Is there a gap in a qubit chain with the moves 001 ↔ 010 and 011 ↔ 110?

Each site of an infinite chain has the states |0⟩, |1⟩, and H = Σhᵢ, where hᵢ acts on 3 consecutive sites as 2P₁ + P₂ + P₃, with orthogonal projectors on
P₁: 2|001⟩ − |010⟩
P₂: |011⟩ − 3|110⟩
P₃: |101⟩
Bound Δ, the infimum of the positive spectrum over all finite defects and domain walls between zero-energy states.

All bounds are rounded outwards (lower ones down, upper ones up). The percentage width comes from the printed bounds, as does the percentage after “at least”, which is rounded down.

The moves conserve the count N(1). Up to period 3, the repeating patterns on which no term acts are 0 and 1.

Upper bounds. H maps a finite defect in such patterns only to other shapes and positions of it, and any positive level among these is at least Δ (z is the Bloch phase per step, tried at ±1). A search of hundreds of defects for low levels gave these examples:
- …111 0 111… only hops, in steps of 2. On it 10H = 20 − 3z − 3z⁻¹. At z = 1 this is 7/5.
- …000 1 000… only hops, in steps of 1. On it 5H = 10 − 4z − 4z⁻¹. At z = 1 this is 2/5.

On 4 sites, h₁+h₂ splits the strings on which it acts into connected classes:
0001 0010 0100: [[8,−4,0], [−4,10,−4], [0,−4,2]]/5, eigenvalues 0, 6/5, 14/5
0011 0101 0110 1100: [[17,−8,−3,0], [−8,14,0,0], [−3,0,10,−3], [0,0,−3,9]]/10, characteristic polynomial 500x⁴ − 2500x³ + 4175x² − 2805x + 648, eigenvalues 0.538, 0.792, 1.27, 2.40
0111 1101: [[1,−3], [−3,19]]/10, characteristic polynomial 10x² − 20x + 1, eigenvalues (10 − 3√10)/10, (10 + 3√10)/10
1001 1010: [[8,−4], [−4,7]]/5, characteristic polynomial 5x² − 15x + 8, eigenvalues (15 − √65)/10, (15 + √65)/10
1011 1110: [[11,−3], [−3,9]]/10, characteristic polynomial 10x² − 20x + 9, eigenvalues (10 − √10)/10, (10 + √10)/10

On 5 sites, h₁+h₂+h₃ has these lowest classes:
00001 00010 00100 01000: [[8,−4,0,0], [−4,10,−4,0], [0,−4,10,−4], [0,0,−4,2]]/5, characteristic polynomial x(x − 2)(25x² − 100x + 68), eigenvalues 0, (10 − 4√2)/5, 2, (10 + 4√2)/5
00011 00101 00110 01001 01010 01100 11000: [[17,−8,−3,0,0,0,0], [−8,30,0,−8,0,0,0], [−3,0,26,0,−8,−3,0], [0,−8,0,20,−8,0,0], [0,0,−8,−8,18,0,0], [0,0,−3,0,0,10,−3], [0,0,0,0,0,−3,9]]/10, eigenvalues 0.583, 0.713, 1.23, 1.40, …
00111 01011 01101 01110 11001 11010: [[17,−8,−3,0,0,0], [−8,15,0,−3,0,0], [−3,0,20,0,−3,0], [0,−3,0,10,0,−3], [0,0,−3,0,25,−8], [0,0,0,−3,−8,23]]/10, eigenvalues 0.601, 1.04, 1.54, 2.03, …
01111 11011 11110: [[1,−3,0], [−3,20,−3], [0,−3,9]]/10, characteristic polynomial 100x³ − 300x² + 191x − 9, eigenvalues 0.0512, 0.830, 2.12
10001 10010 10100: [[8,−4,0], [−4,10,−4], [0,−4,7]]/5, characteristic polynomial 25x³ − 125x² + 174x − 64, eigenvalues 0.585, 1.50, 2.91
10011 10101 10110 11100: [[17,−8,−3,0], [−8,24,0,0], [−3,0,20,−3], [0,0,−3,9]]/10, characteristic polynomial 500x⁴ − 3500x³ + 8475x² − 8345x + 2844, eigenvalues 0.810, 1.13, 2.11, 2.95

A short certificate, checked exactly, is M = 0.2{h₁,h₂} + 0.8{h₂,h₃} + {h₁,h₃} + ΣᵢΣ_P aᵢ(P) g(P) Pᵢ ≥ 0, where h = Σg(P) P:
projector | g | a₁, a₂, a₃ | g − Σa
P₁ | 2 | 0.2, 0.62, 0.84 | 0.34
P₂ | 1 | 0.3, 0.05, 0.31 | 0.34
P₃ | 1 | 0.2, 0.8, −0.34 | 0.34
The anticommutators have total weight 1 at each distance up to 2, as in H², and farther terms commute and have products ≥ 0. So the translates of M add up to at most H² − 0.34H, and Δ ≥ 0.34.

Lower bounds. Let εₘ be the least nonzero level of m consecutive terms with open ends. Terms more than 2 apart commute, so their products are ≥ 0, and ‖h‖ ≤ 2. Squaring the block and adding its translates, as Knabe did, then gives Δ ≥ (mεₘ − 2² × 2)/(m − 2), which no length below makes positive. More flexibly, a semidefinite program makes Σᵢⱼhᵢhⱼ/(m − |i − j|) − γΣhᵢ/m + Y⊗1 − 1⊗Y ≥ 0 on the block, where Y acts on the excited states of m − 1 terms, within each class of strings that they connect. Over all translates Y cancels and only distant products are missing, so H² ≥ γH and Δ ≥ γ.
m | largest matrix | εₘ ≥ | in the class of | unknowns in Y | γ | seconds
3 | 7 | 0.0511 | 01111 | 22 | 0.399999 | 0.06
4 | 13 | 0.0525 | 011111 | – | not run | 0.01
5 | 24 | 0.0525 | 0111111 | – | not run | 0.02
6 | 46 | 0.0526 | 01111111 | – | not run | 0.02
7 | 86 | 0.0526 | 011111111 | – | not run | 0.04
8 | 166 | 0.0526 | 0111111111 | – | not run | 0.09
9 | 314 | 0.0526 | 01111111111 | – | not run | 0.3

What mattered at m = 3. Each version of that inequality is limited by a worst block state (uncertified), whose products at distance 0, 1, … add up to about the best γ, in units of its energy. With Y = 0 it has 55, 39, 6% of its energy on successive terms, whereas Y forces equal shares.
version | % of its energy in the leading parts of h | products by distance | γ
Y = 0 | P₂: 61, P₃: 39 | 1.000, −1.171, −0.329 | none
full | P₁: 100 | 2.000, −1.600, ≈0 | 0.399999

So 0.399999 ≤ Δ ≤ 2/5, a width of under 0.001% of the upper bound. The level ε₉ ≤ 0.0527, with 52, 46, 1, 1, ≈0, ≈0, ≈0, ≈0, ≈0% of its energy on successive terms, lies at least 86% below Δ: the ends put it inside the bulk gap.